A rank-one comparison for the transverse-field Ising model on a graph of five sites and eight bonds

Each site has a spin ½ with Pauli matrices X, Y, Z, and a string is a product of these. Enclose the lowest eigenvalue E₀ of
  (a) H = Z₁Z₂ + Z₁Z₃ + 2Z₂Z₃ + 2Z₂Z₄ + 2Z₂Z₅ + 2Z₃Z₄ + 2Z₃Z₅ + Z₄Z₅ − 3X₁ − 3X₂ − 3X₃ − 4X₄ − 4X₅
  (b) H = 2Z₁Z₂ + 2Z₁Z₃ + Z₂Z₃ + 2Z₂Z₄ + Z₂Z₅ + Z₃Z₄ + 2Z₃Z₅ + Z₄Z₅ − 5X₁ − 5X₂ − 5X₃ − 5X₄ − 5X₅
  (c) H = Z₁Z₂ + Z₁Z₃ + Z₂Z₃ + Z₂Z₄ + Z₂Z₅ + Z₃Z₄ + Z₃Z₅ + 2Z₄Z₅ − 3X₁ − 3X₂ − 3X₃ − 4X₄ − 4X₅

Bounds, including intermediate ones, are rounded outwards (lower ones down, upper ones up). Percentages come from the rounded numbers as printed.

(a) Write H = T + V, with T the field. Flipping all spins changes neither. In the Z basis and in binary order from all up, with the first spin kept up, V = 13, 3, 3, −3, −1, −3, −3, −1, −1, −3, −3, −1, −7, −1, −1, 9. Adding the two minima gives E₀ ≥ −17 − 7 = −24.

By Perron–Frobenius the ground state is even under that flip, and an even excitation of T's ground state φ reverses at least two X's. In the even sector, T's lowest level is −17 and its next is Δ = 2(3 + 3) = 12 higher, so there T ≥ −5 − 12|φ⟩⟨φ|. With D = V + 13.34, this gives H + 18.34 ≥ D − Δ|φ⟩⟨φ|. As D is positive, the right side is nonnegative just when ⟨φ|D⁻¹|φ⟩ ≤ 1/Δ, and φ weights all configurations equally. Counting equal values of V together, 16⟨φ|D⁻¹|φ⟩ is
  1/6.34 + 5/10.34 + 6/12.34 + 2/16.34 + 1/22.34 + 1/26.34 ≤ 1.3327 ≤ 16/12,
which proves E₀ ≥ −18.34.

For an upper bound, start from the state with X₁ = X₂ = X₃ = X₄ = X₅ = 1. With c = cos θ and s = sin θ, U = exp(iθG/2) has U†PU = cP + i·sPG if P anticommutes with G. Apply U in turn for
  G = Z₂Y₃, c₁ = 24/25, s₁ = −7/25
  G = Y₃Z₄, c₂ = 24/25, s₂ = −7/25
  G = Y₂Z₅, c₃ = 24/25, s₃ = −7/25
Only products of the fixed strings have nonzero means in the starting state, so ⟨Z₁Z₂⟩ = ⟨Z₁Z₃⟩ = ⟨Z₂Z₄⟩ = ⟨Z₃Z₅⟩ = ⟨Z₄Z₅⟩ = 0, ⟨Z₂Z₃⟩ = s₁c₂c₃ = −4032/15625, ⟨Z₂Z₅⟩ = c₁s₃ = −168/625, ⟨Z₃Z₄⟩ = c₁s₂ = −168/625, ⟨X₁⟩ = 1, ⟨X₂⟩ = c₁c₃ = 576/625, ⟨X₃⟩ = c₁c₂ = 576/625, ⟨X₄⟩ = c₂ = 24/25, ⟨X₅⟩ = c₃ = 24/25. This gives ⟨H⟩ = 2·(−4032/15625) + 2·(−168/625) + 2·(−168/625) − 3 − 3·(576/625) − 3·(576/625) − 4·(24/25) − 4·(24/25) ≤ −17.8008.

Hence −18.34 ≤ E₀ ≤ −17.8008, a gap of 67% of the trial energy's depth below the lowest level of the field alone (at −17). Numerically (uncertified) E₀ ≈ −18.1654, so the upper bound has 68% of the slack.

(b) Now V = 12, 4, 4, 0, 0, 0, −4, 0, 0, −4, 0, 0, −8, −4, −4, 4. Adding the two minima gives E₀ ≥ −25 − 8 = −33.

In the even sector, T's lowest level is −25 and its next is Δ = 2(5 + 5) = 20 higher, so there T ≥ −5 − 20|φ⟩⟨φ|. With D = V + 20.91, this gives H + 25.91 ≥ D − Δ|φ⟩⟨φ|. Then 16⟨φ|D⁻¹|φ⟩ is
  1/12.91 + 4/16.91 + 7/20.91 + 3/24.91 + 1/32.91 ≤ 0.7996 ≤ 16/20,
which proves E₀ ≥ −25.91.

For an upper bound, take these blocks side by side (unnormalized, with Z = 1 on ↑):
  4|↑↑↑⟩ + 5|↑↑↓⟩ + 6|↑↓↑⟩ + 5|↑↓↓⟩ + 5|↓↑↑⟩ + 6|↓↑↓⟩ + 5|↓↓↑⟩ + 4|↓↓↓⟩ on sites 1, 3 and 5, with ⟨X₁⟩ = ⟨X₅⟩ = 50/51, ⟨Z₁⟩ = ⟨Z₃⟩ = ⟨Z₅⟩ = 0, ⟨X₃⟩ = 49/51, ⟨Z₁Z₃⟩ = ⟨Z₃Z₅⟩ = −10/51
  4|↑↑⟩ + 5|↑↓⟩ + 5|↓↑⟩ + 4|↓↓⟩ on sites 2 and 4, with ⟨X₂⟩ = ⟨X₄⟩ = 40/41, ⟨Z₂⟩ = ⟨Z₄⟩ = 0, ⟨Z₂Z₄⟩ = −9/41
A term's mean is the product of its parts' means in the blocks. This gives ⟨H⟩ = 2·(−10/51) + 2·(−9/41) + 2·(−10/51) − 5·(50/51) − 5·(40/41) − 5·(49/51) − 5·(40/41) − 5·(50/51) ≤ −25.5872.

Hence −25.91 ≤ E₀ ≤ −25.5872, a gap of 55% of the trial energy's depth below the lowest level of the field alone (at −25). Numerically E₀ ≈ −25.8825, so the upper bound has 91% of the slack.

(c) Now V = 9, 1, 1, 1, 1, −3, −3, 1, 1, −3, −3, 1, −3, −3, −3, 5. Adding the two minima gives E₀ ≥ −17 − 3 = −20.

In the even sector, T's lowest level is −17 and its next is Δ = 2(3 + 3) = 12 higher, so there T ≥ −5 − 12|φ⟩⟨φ|. With D = V + 12.72, this gives H + 17.72 ≥ D − Δ|φ⟩⟨φ|. Then 16⟨φ|D⁻¹|φ⟩ is
  7/9.72 + 7/13.72 + 1/17.72 + 1/21.72 ≤ 1.3329 ≤ 16/12,
which proves E₀ ≥ −17.72.

For an upper bound, take these blocks side by side:
  3|↑↑↑⟩ + 4|↑↑↓⟩ + 4|↑↓↑⟩ + 4|↑↓↓⟩ + 4|↓↑↑⟩ + 4|↓↑↓⟩ + 4|↓↓↑⟩ + 3|↓↓↓⟩ on sites 1, 2 and 3, with ⟨X₁⟩ = ⟨X₂⟩ = ⟨X₃⟩ = 56/57, ⟨Z₂⟩ = ⟨Z₃⟩ = 0, ⟨Z₁Z₂⟩ = ⟨Z₁Z₃⟩ = ⟨Z₂Z₃⟩ = −7/57
  3|↑↑⟩ + 4|↑↓⟩ + 4|↓↑⟩ + 3|↓↓⟩ on sites 4 and 5, with ⟨X₄⟩ = ⟨X₅⟩ = 24/25, ⟨Z₄⟩ = ⟨Z₅⟩ = 0, ⟨Z₄Z₅⟩ = −7/25
This gives ⟨H⟩ = −7/57 − 7/57 − 7/57 + 2·(−7/25) − 3·(56/57) − 3·(56/57) − 3·(56/57) − 4·(24/25) − 4·(24/25) = −8289/475 ≤ −17.4505.

Hence −17.72 ≤ E₀ ≤ −17.4505, a gap of 60% of the trial energy's depth below the lowest level of the field alone (at −17). Numerically E₀ ≈ −17.6192, so the upper bound has 63% of the slack.